Slowest relaxation of a stirred mixture of 4 species

N particles react by
2A ⇌ A + C, k = 1 forward, 1 back
2A ⇌ 2C, k = 1 forward, 1 back
A + C ⇌ 2B, k = 9 forward, 1 back
A + D ⇌ B + D, k = 3 forward, 1 back
A + D ⇌ C + D, k = 1 forward, 1 back
at rates k·nn′/N, or k·n(n − 1)/N for like reactants. Bound the master equation's least nonzero decay rate Δ, over all compositions, as N → ∞.

All bounds are rounded outwards (lower ones down, upper ones up).

Write dp/dt = −Hp/N. Detailed balance holds at A:B:C:D = 1:3:1:1, so H is similar to a sum of positive terms hᵢⱼ, one for each pair of particles. It conserves n(D). Two particles: H = [[4,−1,0,−2], [−2,10,−2,0], [0,−9,2,0], [−2,0,0,2]] on AA,AC,BB,CC; H = [[4,−1,−1], [−3,1,0], [−1,0,1]] on AD,BD,CD; and H = 0 on any other pair. So a pair term has norm at most 12.052.

Upper bounds. The fractions obey a′ = −3a² − 8ac − 4ad + b² + bd + 2c² + cd, b′ = 18ac + 3ad − 2b² − bd, c′ = 3a² − 10ac + ad + b² − 2c² − cd, d′ = 0. Near an equilibrium, linear observables are eigenfunctions up to an error of order 1/√N, so each nonzero eigenvalue x of the linearized dynamics is at least Δ. Among the species present, its matrix is minus the Jacobian. For absent species it is instead minus the rate matrix of one such particle in that background, which counts as lost when a reaction leaves two of them. A search for equilibria with low x gave these examples. By composition A:B:C:D,
0:0:0:1 has [[4,−1,−1,0], [−3,1,0,0], [−1,0,1,0], [0,0,0,0]], x²(x − 1)(x − 5) = 0, so Δ ≤ 1.
1:3:1:0 has [[14,−6,4,0], [−18,12,−18,0], [4,−6,14,0], [0,0,0,0]]/5, x²(x − 2)(x − 6) = 0, so Δ ≤ 2.
6:18:6:1 has [[88,−37,23,0], [−111,73,−108,0], [23,−36,85,0], [0,0,0,0]]/31, x²(961x² − 7626x + 11585) = 0, so Δ ≤ 2.048.
1:3:1:1 has [[18,−7,3,0], [−21,13,−18,0], [3,−6,15,0], [0,0,0,0]]/6, x²(12x² − 92x + 145) = 0, so Δ ≤ (23 − √94)/6 ≤ 2.218.
1:3:1:2 has [[22,−8,2,0], [−24,14,−18,0], [2,−6,16,0], [0,0,0,0]]/7, x²(49x² − 364x + 580) = 0, so Δ ≤ (26 − 4√6)/7 ≤ 2.315.

Lower bounds. H² sums products of pair terms that coincide (≥ 0), share one particle (T) or are disjoint (R ≥ 0). If T + tR ≥ κH for n particles and some fixed t, averaging over the n-subsets of N particles gives T + tR(n − 3)/(N − 3) ≥ κH(N − 2)/(n − 2). For large N the left side is at most H², so Δ ≥ κ/(n − 2). For n = 3, κ is the least generalized eigenvalue away from the zero mode. On the classes of connected states on which H acts:
AAA,AAC,ABB,ACC,BBC,CCC: H = [[12,−2,0,−2,0,0], [−6,24,−2,−2,0,−6], [0,−18,2,0,0,0], [−6,−2,0,22,−2,0], [0,0,0,−18,2,0], [0,−2,0,0,0,6]], T = [[102,−40,2,−52,4,12], [−120,378,−28,−56,2,−144], [54,−252,18,36,0,108], [−156,−56,4,288,−24,0], [108,18,0,−216,18,0], [12,−48,4,0,0,24]], 3κ⁵ − 102κ⁴ + 972κ³ − 1184κ² − 10224κ + 15552 = 0, κ = −3.009
AAB,ABC,BBB,BCC: H = [[4,−1,0,−2], [−2,10,−6,0], [0,−9,6,0], [−2,0,0,2]], T = [[0,0,0,0], [0,36,−24,0], [0,−36,24,0], [0,0,0,0]], κ²(κ − 4) = 0, κ = 0
AAD,ABD,ACD,BBD,BCD,CCD: H = [[12,−1,−2,0,0,−2], [−6,5,0,−2,−1,0], [−4,0,15,−2,−1,−2], [0,−3,−9,4,0,0], [0,−1,−3,0,2,0], [−2,0,−1,0,0,4]], T = [[100,−12,−33,4,3,−16], [−72,14,30,−8,−2,12], [−66,10,114,−14,−12,−24], [36,−12,−63,10,9,18], [18,−2,−36,6,2,0], [−16,2,−12,2,0,10]], 108κ⁵ − 1795κ⁴ + 7129κ³ + 2886κ² − 27354κ + 19248 = 0, κ = −1.966
ADD,BDD,CDD: H = [[8,−2,−2], [−6,2,0], [−2,0,2]], T = [[40,−10,−10], [−30,8,6], [−10,2,4]], (κ − 1)(κ − 5) = 0, κ = 1
That proves nothing.
For n = 4, t = 1, κ is the least generalized eigenvalue away from the zero mode. On the classes of connected states on which H acts:
the 9 states connected to AAAA: κ = 0.1900
AAAB,AABC,ABBB,ABCC,BBBC,BCCC: H = [[12,−2,0,−2,0,0], [−6,24,−6,−2,0,−6], [0,−18,6,0,0,0], [−6,−2,0,22,−6,0], [0,0,0,−18,6,0], [0,−2,0,0,0,6]], T + R = [[102,−40,6,−52,12,12], [−120,450,−108,−56,6,−144], [54,−324,78,36,0,108], [−156,−56,12,360,−96,0], [108,18,0,−288,78,0], [12,−48,12,0,0,24]], 3κ⁵ − 126κ⁴ + 1620κ³ − 5768κ² − 3200κ + 20224 = 0, κ = −1.698
the 10 states connected to AAAD: κ = −0.6394
AADD,ABDD,ACDD,BBDD,BCDD,CCDD: H = [[20,−2,−3,0,0,−2], [−12,10,0,−4,−2,0], [−6,0,20,−2,−2,−4], [0,−6,−9,6,0,0], [0,−2,−6,0,4,0], [−2,0,−2,0,0,6]], T + R = [[344,−50,−92,12,10,−28], [−300,104,78,−44,−18,24], [−184,26,292,−28,−38,−76], [108,−66,−126,40,24,36], [60,−18,−114,16,20,12], [−28,4,−38,4,2,32]], 327κ⁵ − 13692κ⁴ + 188491κ³ − 974164κ² + 1399920κ + 758208 = 0, κ = −0.4131
ADDD,BDDD,CDDD: H = [[12,−3,−3], [−9,3,0], [−3,0,3]], T + R = [[120,−30,−30], [−90,24,18], [−30,6,12]], (κ − 2)(κ − 10) = 0, κ = 2
That proves nothing.

Lower bounds on Δ as n grows. Knabe's version uses only the n-particle gap ε and the pair term's norm, and the other columns are κ/(n − 2):
n | largest matrix | gap ε of H ≥ | Knabe (ε − 12.052)/(n − 2) | t = 0 | t = 1 | t = 100 | seconds
3 | 6 | 0.4649 | none | fails (≈ −3.0) | fails (≈ −3.0) | fails (≈ −3.0) | 0.03
4 | 10 | 1.21 | none | fails (≈ −0.85) | fails (≈ −0.85) | fails (≈ −0.85) | 0.03
5 | 15 | 2.156 | none | fails (≈ −0.33) | fails (≈ −0.096) | 1 | 0.04
7 | 28 | 4.633 | none | none | 0.570 | 1 | 0.08
10 | 55 | 9 | none | 0.197 | 0.9929 | 1 | 0.2
15 | 120 | 14 | 0.149 | 0.309 | 1 | 1 | 2
25 | 325 | 23.99 | 0.519 | 0.382 | 0.999999 | 0.999999 | 3

So Δ = 1 exactly. A worst state (uncertified) at n = 25, t = 100 has mean composition ≈0:1:3:96%, against 0:0:0:100% for the best equilibrium above.